Is there a gap in a weighted Fredkin chain?

Each site of an infinite chain has the states |u⟩, |d⟩, and H = Σhᵢ, where hᵢ acts on 3 consecutive sites as P₁ + P₂ + P₃, with orthogonal projectors on
P₁: |udu⟩ − |uud⟩
P₂: |dud⟩ − 4|udd⟩
P₃: the span of |duu⟩, |ddu⟩
Bound Δ, the infimum of the positive spectrum over all finite defects and domain walls between zero-energy states.

All bounds are rounded outwards (lower ones down, upper ones up). The percentage width comes from the printed bounds, as does the percentage after “at least”, which is rounded down.

The moves conserve the count N(d). Up to period 3, the repeating patterns on which no term acts are u and d.

Upper bounds. H maps a finite defect in such patterns only to other shapes and positions of it, and any positive level among these is at least Δ (z is the Bloch phase per step, tried at ±1). A search of hundreds of defects for low levels gave these examples:
- …ddd uuu… cannot move. On it H = 2.
- …ddd u ddd… only hops, in steps of 1. On it 17H = 34 − 4z − 4z⁻¹. At z = 1 this is 26/17.
- …uuu d uuu… only hops, in steps of 1. On it 2H = 4 − z − z⁻¹. At z = 1 this is 1.
- …uuu ddd… reaches more than 1000 shapes. Keeping 3, 10, 40, 200, 1000 of them, always adding the narrowest neighbour (widths up to 3, 5, 7, 9, 11), and minimizing ⟨H²⟩/⟨H⟩, which ignores zero modes, gives Δ ≤ 0.933, 0.8767, 0.875480, 0.875472, 0.875472.

On 4 sites, h₁+h₂ splits the strings on which it acts into connected classes:
uuud uudu uduu: [[1,−1,0], [−1,2,−1], [0,−1,3]]/2, characteristic polynomial (x − 1)(4x² − 8x + 1), eigenvalues (2 − √3)/2, 1, (2 + √3)/2
uudd udud: [[49,−25], [−25,19]]/34, characteristic polynomial 34x² − 68x + 9, eigenvalues (34 − 5√34)/34, (34 + 5√34)/34
uddu duud dudu: [[66,0,−8], [0,51,−17], [−8,−17,19]]/34, characteristic polynomial (x − 2)(17x² − 34x + 9), eigenvalues (17 − 2√34)/17, (17 + 2√34)/17, 2
uddd dudd ddud: [[16,−4,0], [−4,17,−4], [0,−4,18]]/17, characteristic polynomial (x − 1)(289x² − 578x + 256), eigenvalues (17 − √33)/17, 1, (17 + √33)/17
duuu (and 1 more with this spectrum): 1
dduu: 2

On 5 sites, h₁+h₂+h₃ has these lowest classes:
uuuud uuudu uuduu uduuu: [[1,−1,0,0], [−1,2,−1,0], [0,−1,4,−1], [0,0,−1,3]]/2, characteristic polynomial (x − 1)(2x³ − 8x² + 8x − 1), eigenvalues 0.145, 1, 1.40, 2.45
uuudd uudud uuddu uduud ududu: [[49,−25,0,0,0], [−25,36,0,−17,0], [0,0,83,0,−25], [0,−17,0,68,−17], [0,0,−25,−17,36]]/34, eigenvalues 0.342, 0.648, 1.81, 2.37, …
uuddd ududd uddud duudd dudud: [[49,−25,0,0,0], [−25,51,−8,0,0], [0,−8,68,0,−8], [0,0,0,83,−25], [0,0,−8,−25,21]]/34, eigenvalues 0.327, 0.716, 1.94, 2.31, …
udduu duuud duudu duduu: [[100,0,0,−8], [0,51,−17,0], [0,−17,68,−17], [−8,0,−17,53]]/34, characteristic polynomial 68x⁴ − 544x³ + 1549x² − 1844x + 772, eigenvalues 1.01, 1.51, 2.49, 2.99
udddu duddu dduud ddudu: [[66,−8,0,0], [−8,68,0,−8], [0,0,85,−17], [0,−8,−17,53]]/34, characteristic polynomial 289x⁴ − 2312x³ + 6767x² − 8572x + 3956, eigenvalues 1.27, 1.77, 2.23, 2.73
udddd duddd ddudd dddud: [[16,−4,0,0], [−4,17,−4,0], [0,−4,34,−4], [0,0,−4,18]]/17, characteristic polynomial (x − 1)(289x³ − 1156x² + 1396x − 512), eigenvalues 0.711, 1, 1.18, 2.11
duuuu (and 1 more with this spectrum): 1

A short certificate, checked exactly, is M = 0.55{h₁,h₂} + 0.25{h₂,h₃} + 0.2{h₃,h₄} + 0.55{h₁,h₃} + 0.45{h₂,h₄} + {h₁,h₄} + ΣᵢΣ_P aᵢ(P) Pᵢ ≥ 0, where h = ΣP:
projector | a₁, a₂, a₃, a₄ | 1 − Σa
P₁ | −0.15, 0.22, 0.3, 0.09 | 0.54
P₂ | 0.12, 0.2, 0, 0.14 | 0.54
P₃ | 0.01, −0.05, 0.48, 0.02 | 0.54
The anticommutators have total weight 1 at each distance up to 3, as in H², and farther terms commute and have products ≥ 0. So the translates of M add up to at most H² − 0.54H, and Δ ≥ 0.54.

Lower bounds. Let εₘ be the least nonzero level of m consecutive terms with open ends. Terms more than 2 apart commute, so their products are ≥ 0, and ‖h‖ ≤ 1. Squaring the block and adding its translates, as Knabe did, then gives Δ ≥ (mεₘ − 2²)/(m − 2), which no length below makes positive. More flexibly, a semidefinite program makes Σᵢⱼhᵢhⱼ/(m − |i − j|) − γΣhᵢ/m + Y⊗1 − 1⊗Y ≥ 0 on the block, where Y acts on the excited states of m − 1 terms, within each class of strings that they connect. Over all translates Y cancels and only distant products are missing, so H² ≥ γH and Δ ≥ γ.
m | largest matrix | εₘ ≥ | in the class of | unknowns in Y | γ | seconds
3 | 5 | 0.1453 | uuuud | 24 | 0.531 | 0.06
4 | 9 | 0.1463 | uuuuud | 74 | 0.837 | 0.09
5 | 14 | 0.1464 | uuuuuud | 230 | 0.861 | 0.2
6 | 28 | 0.1464 | uuuuuuud | 762 | 0.87453 | 0.3
7 | 48 | 0.1464 | uuuuuuuud | 2576 | 0.875386 | 4
8 | 90 | 0.1464 | uuuuuuuuud | – | not run | 0.09
9 | 165 | 0.1464 | uuuuuuuuuud | – | not run | 0.2

What mattered at m = 6. Each version of that inequality is limited by a worst block state (uncertified), whose products at distance 0, 1, … add up to about the best γ, in units of its energy. With Y = 0 it has ≈0, ≈0, <1, 4, 58, 38% of its energy on successive terms, whereas Y forces equal shares.
version | % of its energy in the leading parts of h | products by distance | γ
Y = 0 | P₁: 82, P₃: 18 | 1.0000, −1.1724, 0.1890, ≈0, ≈0, ≈0 | 0.0165
no products beyond distance 2 | P₂: 80, P₁: 17, P₃: 3 | 1.000, −0.306, −0.103 | 0.591
full | P₂: 82, P₁: 14, P₃: 4 | 1.000, −0.236, −0.133, 0.222, 0.014, 0.009 | 0.87453

So 0.875386 ≤ Δ ≤ 0.875472, a width of 0.0098% of the upper bound. The level ε₉ ≤ 0.1465, with ≈0, ≈0, ≈0, ≈0, ≈0, <1, 5, 57, 38% of its energy on successive terms, lies at least 83% below Δ: the ends put it inside the bulk gap.